40 electrons in a two-dimensional parabolic dot

N = 40 electrons have H = Σ½(pᵢ² + rᵢ²) + ΣV(rᵢⱼ) on ℝ², in oscillator units, with V = 10/r for each of 780 pair distances r. The ratio of the oscillator length to the effective Bohr radius is thus 10. E is the ground-state energy.

Bounds are rounded outwards (lower ones down, upper ones up), and the constants in the Onsager bound in the safe direction. Gaps come from the printed numbers.

Filling shells gives 2 × 1 + 4 × 2 + 6 × 3 + 8 × 4 + 10 × 5 + 10 × 6 = 170 for V = 0, of which 169 is internal. Keeping fractions x of the internal kinetic energy and y of the trap leaves 169√(xy).

Tangent: convexity in r² gives 1/r ≥ 3/(2 × 7.45) − r²/(2 × 7.45³). Over 780 pairs that uses 40 × 10/7.45³ = 0.96737 of the trap, so E ≥ 1 + 169√0.03263 + 11700/7.45, at least 1601.99.

Pairs: give them 0.8 of the kinetic energy and 0.99 of the trap, as 1.6p²/40 + 0.99r²/80 + 10/r each. Its levels are certified to be at least 2.0674 if even and 2.0682 if odd, and the Young diagram [2²⁰] allows the most even pairs, (780 − 360)/2 = 210. So E ≥ 1 + 169√(0.2 × 0.01) + 210 × 2.0674 + 570 × 2.0682 ≥ 1621.58. Giving them everything, as Hall and Post do, yields 1623.13, which is better.

Onsager: centre a countercharge 40 on the centre of mass, ρ = 0, with surface density ∝ √(9.85² − ρ²). In the plane its potential is at least 30π(1 − ρ²/194.045)/9.85, and its self-energy is 480π/9.85. Spreading each electron on a sphere of radius 9.85/√120 costs at most √120/9.85. As field energy is positive, ΣV + 0.986195 × ½Σρᵢ² ≥ 10 × (229.6392 − 44.4851) up to rounding, so E ≥ 1 + 169√0.013805 + 1851.5410, at least 1872.39.

From above, average the C(12, 10) determinants of least quanta at internal frequency Ω. By relative quanta q, with 1/r in units of √(πΩ/2):
q | pairs | ⟨1/r⟩ | product
0 | 45.752 | 1 | 45.752
1 | 182.338 | 1/2 | 91.169
2 | 65.329 | 1/2 | 32.665
3 | 182.493 | 3/8 | 68.435
4 | 52.797 | 3/8 | 19.799
5 | 126.019 | 5/16 | 39.381
6 | 31.234 | 5/16 | 9.761
7 | 62.493 | 35/128 | 17.088
8 | 12.361 | 35/128 | 3.380
9 | 17.338 | 63/256 | 4.267
10 | 1.846 | 63/256 | 0.454
The sum is 332.151, so the energy is 1 + 84.5(Ω + 1/Ω) + 4162.895√Ω, and Ω = 0.12 gives E ≤ 2157.38.

Relative to the shift 2157.38 − 170, the gaps are 28% for the tangent, 27% for pairs and 14% for Onsager, so 1872.39 ≤ E ≤ 2157.38.

For other N:
N | free | tangent point | tangent bound | radius | Onsager | Ω | upper
20 | 60 | 5.9 | 493.59 | 7.85 | 533.49 | 0.13 | 657.09
39 | 164 | 7.35 | 1534.98 | 9.8 | 1789.76 | 0.12 | 2066.39
41 | 176 | 7.5 | 1670.36 | 9.95 | 1956.72 | 0.12 | 2249.96
80 | 480 | 9.35 | 5140.40 | 12.4 | 6349.18 | 0.1 | 6999.71